Ising asymmetric ladder, with J₁, J₂, J₃, J₄, J₅ and h

Each cell of an infinite asymmetric ladder has spins a and b, each ±1. A prime marks a spin of the previous cell, and a double prime one of the cell before that. The energy is the sum over cells of w = J₁ab + J₂aa′ + J₃bb′ + J₄aa″ + J₅bb″ − h(a + b). Bound the least energy per cell, E₀, over all sequences, for (J₁, J₂, J₃, J₄, J₅, h) = (1, 3, 5, 2, −1, 5), (−5, 7, −5, 6, 2, 2) and (1, 1, −1, 1, −1, 1).

Write a cell (a, b) as U = ++, X = +−, Y = −+ or D = −−. A sequence is a walk v → v′ on 16 states, the last two cells, and w(x) is the cost of appending x. For any function u, u(v′) − u(v) telescopes, so E₀ ≥ min [w + u(v′) − u(v)] over all steps. Any cycle's mean cost is an upper bound, and the best u reaches the minimum mean cycle.

For (1, 3, 5, 2, −1, 5), no step is cheaper than appending U to YD, so E₀ ≥ 1 − 3 − 5 − 2 − 1 − 10 = −20. Howard's policy iteration chooses one step p from each state, at first the cheapest. It keeps the best cycle, reroutes the states that miss it, and solves u(v) = w − (cycle mean) + u(v′) along p. The next round takes the steps of least w + u(v′). The table gives each round's p, after rerouting, and its u.

v | w(U) | w(X) | w(Y) | w(D) | p₁ | u₁ | p₂ | u₂
UU | 0 | 0 | −2 | 2 | Y | 12 | D | 8
UX | −10 | 10 | −12 | 12 | Y | 0 | Y | 0
UY | −6 | −6 | 4 | 8 | X | 5 | X | 14/3
UD | −16 | 4 | −6 | 18 | U | −4 | U | −10/3
XU | 2 | −2 | 0 | 0 | X | 7 | D | 6
XX | −8 | 8 | −10 | 10 | Y | 2 | Y | 2
XY | −4 | −8 | 6 | 6 | X | 3 | X | 8/3
XD | −14 | 2 | −4 | 16 | U | −2 | U | −4/3
YU | −4 | −4 | 2 | 6 | U | 17 | X | 16/3
YX | −14 | 6 | −8 | 16 | U | 2 | U | 4/3
YY | −10 | −10 | 8 | 12 | X | 1 | X | 2/3
YD | −20 | 0 | −2 | 22 | U | −8 | U | −22/3
DU | −2 | −6 | 4 | 4 | X | 3 | X | 10/3
DX | −12 | 4 | −6 | 14 | U | 4 | U | 10/3
DY | −8 | −12 | 10 | 10 | X | −1 | X | −4/3
DD | −18 | −2 | 0 | 20 | U | −6 | U | −16/3

Gaps are relative to the full range of the energy per cell, from the minimum to the maximum mean cycle, 88/3.
Round 1: repeating (YXUX) gives E₀ ≤ −9. The worst step, YU → UX, gives E₀ ≥ −4 − 17 = −21, a gap of 41%.
Round 2: repeating (YXUDUX) gives E₀ ≤ −28/3. Take u = u₂. Then no excess Δ = w + u(v′) − u(v) + 28/3 is negative:

v | u | Δ(U) | Δ(X) | Δ(Y) | Δ(D)
UU | 8 | 28/3 | 4/3 | 4 | 0
UX | 0 | 16/3 | 64/3 | 0 | 20
UY | 14/3 | 4 | 0 | 28/3 | 16/3
UD | −10/3 | 0 | 20 | 16/3 | 76/3
XU | 6 | 40/3 | 4/3 | 8 | 0
XX | 2 | 16/3 | 52/3 | 0 | 16
XY | 8/3 | 8 | 0 | 40/3 | 16/3
XD | −4/3 | 0 | 16 | 16/3 | 64/3
YU | 16/3 | 8 | 0 | 32/3 | 20/3
YX | 4/3 | 0 | 16 | 8/3 | 68/3
YY | 2/3 | 4 | 0 | 52/3 | 40/3
YD | −22/3 | 0 | 20 | 40/3 | 100/3
DU | 10/3 | 12 | 0 | 44/3 | 20/3
DX | 10/3 | 0 | 12 | 8/3 | 56/3
DY | −4/3 | 8 | 0 | 64/3 | 40/3
DD | −16/3 | 0 | 16 | 40/3 | 88/3

Δ vanishes along UD → DU → UX → XY → YX → XU → UD, which repeats (UXYXUD), so E₀ = (3J₅ − J₂ − 3J₃ − J₄ − h)/3 = −28/3. No other cycle ties. A cheapest fault, …(UXYXUD) UXYXUXYXUD (UXYXUD)…, pays 4/3 on XU → UX. Now vary h ≥ 0 alone. As E₀ is concave, certificates at the crossings and limits (not shown) prove the whole table.

a ground state | E₀ | range
(XY) | −8 | 0 ≤ h ≤ 1
(UXYXUD) | (−23 − h)/3 | 1 ≤ h ≤ 7
(UXYX) | (−13 − h)/2 | 7 ≤ h ≤ 11
(U) | 10 − 2h | h ≥ 11

For (−5, 7, −5, 6, 2, 2), no step is cheaper than appending U to DY, so E₀ ≥ −5 − 7 − 5 − 6 − 2 − 4 = −29.

v | w(U) | w(X) | w(Y) | w(D) | p₁ | u₁ | p₂ | u₂
UU | 1 | 21 | −11 | −11 | Y | 0 | D | 0
UX | 11 | 11 | −1 | −21 | D | −8 | D | −6
UY | −13 | 7 | 3 | 3 | U | −2/3 | U | 2
UD | −3 | −3 | 13 | −7 | D | −6 | D | −2
XU | −3 | 25 | −15 | −7 | Y | −4 | Y | 0
XX | 7 | 15 | −5 | −17 | D | −4 | D | −2
XY | −17 | 11 | −1 | 7 | U | −14/3 | U | −2
XD | −7 | 1 | 9 | −3 | U | 4/3 | D | 2
YU | −11 | 9 | 1 | 1 | U | 2/3 | U | 2
YX | −1 | −1 | 11 | −9 | D | 4 | D | 6
YY | −25 | −5 | 15 | 15 | U | −38/3 | U | −10
YD | −15 | −15 | 25 | 5 | U | −20/3 | U | −4
DU | −15 | 13 | −3 | 5 | U | −10/3 | U | −2
DX | −5 | 3 | 7 | −5 | U | 8/3 | U | 8
DY | −29 | −1 | 11 | 19 | U | −50/3 | U | −14
DD | −19 | −11 | 21 | 9 | U | −32/3 | U | −8

Gaps are relative to the full range, 35.
Round 1: repeating (YUU) gives E₀ ≤ −35/3. The worst step, UU → UD, gives E₀ ≥ −11 − 6 = −17, a gap of 15%.
Round 2: repeating (DDUU) gives E₀ ≤ −13. Take u = u₂. Then no excess Δ = w + u(v′) − u(v) + 13 is negative:

v | u | Δ(U) | Δ(X) | Δ(Y) | Δ(D)
UU | 0 | 14 | 28 | 4 | 0
UX | −6 | 30 | 28 | 16 | 0
UY | 2 | 0 | 24 | 4 | 10
UD | −2 | 10 | 20 | 14 | 0
XU | 0 | 10 | 32 | 0 | 4
XX | −2 | 22 | 28 | 8 | 0
XY | −2 | 0 | 32 | 4 | 18
XD | 2 | 2 | 20 | 6 | 0
YU | 2 | 0 | 14 | 14 | 10
YX | 6 | 6 | 4 | 16 | 0
YY | −10 | 0 | 24 | 28 | 34
YD | −4 | 0 | 10 | 28 | 14
DU | −2 | 0 | 22 | 14 | 18
DX | 8 | 0 | 6 | 10 | 2
DY | −14 | 0 | 32 | 28 | 42
DD | −8 | 0 | 18 | 28 | 22

Δ vanishes along DD → DU → UU → UD → DD, which repeats (UUDD), so E₀ = J₁ − J₄ − J₅ = −13. No other cycle ties. A cheapest fault, …(UUDD) UUYUUDD (UUDD)…, pays 4 on UU → UY. Now vary J₂ alone.

a ground state | E₀ | range
(U) | J₂ − 6 | J₂ ≤ −7
(UUDD) | −13 | −7 ≤ J₂ ≤ 11
(UUY) | (−28 − J₂)/3 | 11 ≤ J₂ ≤ 31/2
(UY) | 1 − J₂ | J₂ ≥ 31/2

For (1, 1, −1, 1, −1, 1), no step is cheaper than appending Y to UU, so E₀ ≥ −1 − 1 − 1 − 1 − 1 = −5.

v | w(U) | w(X) | w(Y) | w(D) | p₁ | u₁ | p₂ | u₂
UU | −1 | 3 | −5 | 3 | Y | 0 | Y | 0
UX | 1 | 1 | −3 | 1 | Y | 4 | Y | 4
UY | −3 | 1 | −3 | 5 | U | 4/3 | Y | 1
UD | −1 | −1 | −1 | 3 | U | 16/3 | Y | 5
XU | 1 | 1 | −3 | 1 | Y | 2 | Y | 2
XX | 3 | −1 | −1 | −1 | Y | 6 | Y | 6
XY | −1 | −1 | −1 | 3 | U | 10/3 | Y | 3
XD | 1 | −3 | 1 | 1 | X | 22/3 | Y | 7
YU | −3 | 1 | −3 | 5 | U | 2/3 | U | 1
YX | −1 | −1 | −1 | 3 | U | 14/3 | U | 5
YY | −5 | −1 | −1 | 7 | U | −2/3 | U | 0
YD | −3 | −3 | 1 | 5 | U | 10/3 | U | 4
DU | −1 | −1 | −1 | 3 | U | 8/3 | U | 3
DX | 1 | −3 | 1 | 1 | X | 20/3 | X | 7
DY | −3 | −3 | 1 | 5 | U | 4/3 | U | 2
DD | −1 | −5 | 3 | 3 | U | 16/3 | U | 6

Gaps are relative to the full range, 25/3.
Round 1: repeating (YUU) gives E₀ ≤ −11/3. A worst step, UY → YY, gives E₀ ≥ −3 − 2/3 − 4/3 = −5, a gap of 16%.
Round 2: repeating (YYUU) gives E₀ ≤ −4. Take u = u₂. Then no excess Δ = w + u(v′) − u(v) + 4 is negative:

v | u | Δ(U) | Δ(X) | Δ(Y) | Δ(D)
UU | 0 | 3 | 11 | 0 | 12
UX | 4 | 3 | 7 | 0 | 8
UY | 1 | 1 | 9 | 0 | 12
UD | 5 | 1 | 5 | 0 | 8
XU | 2 | 3 | 7 | 0 | 8
XX | 6 | 3 | 3 | 0 | 4
XY | 3 | 1 | 5 | 0 | 8
XD | 7 | 1 | 1 | 0 | 4
YU | 1 | 0 | 8 | 1 | 13
YX | 5 | 0 | 4 | 1 | 9
YY | 0 | 0 | 8 | 3 | 15
YD | 4 | 0 | 4 | 3 | 11
DU | 3 | 0 | 4 | 1 | 9
DX | 7 | 0 | 0 | 1 | 5
DY | 2 | 0 | 4 | 3 | 11
DD | 6 | 0 | 0 | 3 | 7

Δ vanishes along YY → YU → UU → UY → YY, which repeats (UUYY), so E₀ = J₃ − J₄ + J₅ − h = −4. No other cycle ties. A cheapest fault, …(UUYY) UYY (UUYY)…, pays 1 on YU → UY. Now vary h ≥ 0 alone.

a ground state | E₀ | range
(UUYY) | −3 − h | 0 ≤ h ≤ 2
(UUY) | (−7 − 4h)/3 | 2 ≤ h ≤ 5
(U) | 1 − 2h | h ≥ 5